Bosons with frustrated hopping on the breathing pyrochlore lattice at fixed chemical potential: moment bootstrap

Each site of the infinite breathing pyrochlore lattice (up and down tetrahedra share corners) holds any number of bosons, n = b†b. A site has 3 up bonds and 3 down bonds.
H = Σ_up (b_i†b_j + h.c.) + 2 Σ_down (b_i†b_j + h.c.) + 30 Σ n_i(n_i − 1) − 84 Σ n_i.
Bound e, the lowest energy per site over all particle numbers.

Bounds and proved ranges are rounded outwards (lower ends down, upper ends up). Gaps come from the rounded bounds.

For a first lower bound, dropping (b_i + b_j)†(b_i + b_j) ≥ 0 from every bond leaves 30n(n − 1) − 93n on each site. For n = 0, 1, 2, … this convex function starts 0, −93, −126, −99, −12, so e ≥ −126.

Trial states give the upper bounds −108 from mean-field theory, which has n = 2; −108.886 from a product of clusters of 4 sites.

The bootstrap works with the moments of a large periodic lattice's ground state, which stays a ground state when averaged over the space group, complex conjugation and the global phase. Let 1 be a neighbour of site 0 across an up bond and 2 be a neighbour across a down bond, and average over the choices. Then
e = −84⟨n⟩ + 30⟨b†²b²⟩ + 3⟨b₀†b₁⟩ + 6⟨b₀†b₂⟩.
Minimizing this under constraints that the ground state obeys gives a lower bound. For any operators O, the matrix ⟨O†O′⟩ is positive (positivity), and ⟨[H, O]⟩ = 0 (stationarity). As no O can lower the energy, the matrix G(O, O′) = ½⟨O†[H, O′] + O′†[H, O]⟩ is positive too (stability). For example,
G(b, b) = 84⟨n⟩ − 60⟨b†²b²⟩ − 3⟨b₀†b₁⟩ − 6⟨b₀†b₂⟩
G(b†, b†) = −84 + 36⟨n⟩ + 60⟨b†²b²⟩ + 3⟨b₀†b₁⟩ + 6⟨b₀†b₂⟩
G(n, n) = −3⟨b₀†b₁⟩ − 6⟨b₀†b₂⟩
G(b², b²) = 108⟨b†²b²⟩ − 120⟨b†³b³⟩ − 6⟨b₀†²b₀b₁⟩ − 12⟨b₀†²b₀b₂⟩
G(b†b², b†b²) = 24⟨b†²b²⟩ − 96⟨b†³b³⟩ − 60⟨b†⁴b⁴⟩ − 6⟨b₀†²b₀b₁⟩ − 12⟨b₀†²b₀b₂⟩ − 3⟨b₀†³b₀²b₁⟩ − 6⟨b₀†³b₀²b₂⟩
G(b†², b†²) = −216 + 288⟨n⟩ + 612⟨b†²b²⟩ + 120⟨b†³b³⟩ + 12⟨b₀†b₁⟩ + 24⟨b₀†b₂⟩ + 6⟨b₀†²b₀b₁⟩ + 12⟨b₀†²b₀b₂⟩
G(b, b†b²) = 24⟨b†²b²⟩ − 60⟨b†³b³⟩ − 3⟨b₀†²b₀b₁⟩ − 6⟨b₀†²b₀b₂⟩

The first rung is positivity for the operators 1, b₀², b₀³, and b, b† and n on site 0 and its 6 neighbours. Later rungs add stationarity and stability, which grow with the moments in use, and these groups of operators with their adjoints (not counting any that the first rung has):
hops (12 operators): b_i†b_j, n_j on bonds at site 0
far (36 operators): b within two steps
cubics (62 operators): b_i, n_i b_i, n_i b_j, b_i†b_j² on the hops' bonds
pairs (25 operators): b_i², b_i b_j there
quartics (37 operators): b_i†²b_i², b_i†²b_i b_j, n_i n_j there
integers: ⟨O†(n₀ − m)(n₀ − m − 1)O′⟩ is positive, for m = 0…3 and O of degree 2 or less
Each dual certificate is checked in interval arithmetic. Its residual is controlled by a priori bounds ⟨b†ᵏbᵏ⟩ ≤ 2.6, 4.0, 4.4, 2.9, … for k = 1, 2, …, which follow from G(bᵏ, bᵏ) ≥ 0.

Each row keeps the earlier constraints. Where there was a choice, the first column shows the gap that each candidate would leave, and the best was taken. Gaps to −108.886 are relative to the size of the best trial state's hopping energy, which is 1.54.
gap if added | added | moments | largest matrix | e ≥ | gap | seconds (other candidates excluded)
– | first rung | 11 | 8 | −114.076 | 337% | 0.03
– | stationarity and stability | 24 | 8 | −114.076 | 337% | 0.03
hops 88%, far 337%, cubics 251%, pairs 337%, quartics 200%, integers 332% | hops | 136 | 20 | −110.246 | 88% | 0.1
far 88%, cubics 69%, pairs 76%, quartics 41%, integers 88% | quartics | 335 | 57 | −109.511 | 41% | 0.3
far 40%, cubics 34%, pairs 41%, integers 36% | cubics | 874 | 57 | −109.417 | 34% | 2
far 32%, pairs 34%, integers 28% | integers | 874 | 57 | −109.310 | 28% | 3
far 25%, pairs 28% | far | 1350 | 57 | −109.270 | 25% | 7
– | pairs | 1350 | 57 | −109.269 | 25% | 9
The last rung has 148 stationarity equations. Its gap is 90% without stability, 69%* without quartics, 36% without hops, 35% without cubics, 32% without integers, 28% without far, 27% without stationarity and still 25% without pairs. An asterisk means that the solver stalled short of the optimum, and the entry is the best that was certified with those constraints or some of them.

Some optimal moments of the first and last rungs follow. They are uncertified, and quantities at an optimum use their unrounded values. Extremizing a moment on the last rung, with the energy held below the best trial state's, proves a range for it. A dash marks a first-rung moment that isn't in e, or a range that wasn't calculated.
moment | first rung | last rung | proved range
⟨n⟩ | 1.950 | 1.996 | 1.968 to 2.018
⟨b†²b²⟩ | 1.85 | 2.03 | 1.96 to 2.11
⟨b₀†b₁⟩ | −0.65 | −0.21 | −0.29 to −0.03
⟨b₀†b₂⟩ | −0.650 | −0.284 | –
⟨n₀n₁⟩ | – | 3.983 | –
⟨b†³b³⟩ | – | 0.100 | –
At the last optimum, G(b, b†b²)² ≤ G(b, b) G(b†b², b†b²) reads 46.1² ≤ 48.5 × 47.4. The bounds leave open whether the density is exactly 2. In all, −109.269 ≤ e ≤ −108.886. Fitted to the last rung's moments, the operator A ≈ b₀ − 1.2n₀b₀ − 0.28 Σ_up b_j − 0.081 Σ_down b_j + 0.14n₀ Σ_up b_j + 0.11n₀ Σ_down b_j − 0.058 Σ_up n_j b_j − 0.33 Σ_down n_j b_j has ⟨A†A⟩ = 0.011 before rounding, against 2.0 for its first term alone, so its square is a nearly tight constraint.

With stationarity, stability, hops, quartics and cubics added, at other chemical potentials:
coefficient of Σ n | e ≥ | trial state's e | ⟨n⟩
−54 | −54.52 | −54.33 | 0.99 to 1.47
−69 | −79.82 | −78.88 | 1.74 to 2.02
−99 | −140.14 | −138.88 | 1.96 to 2.38
−114 | −174.54 | −169.08 | 1.99 to 2.85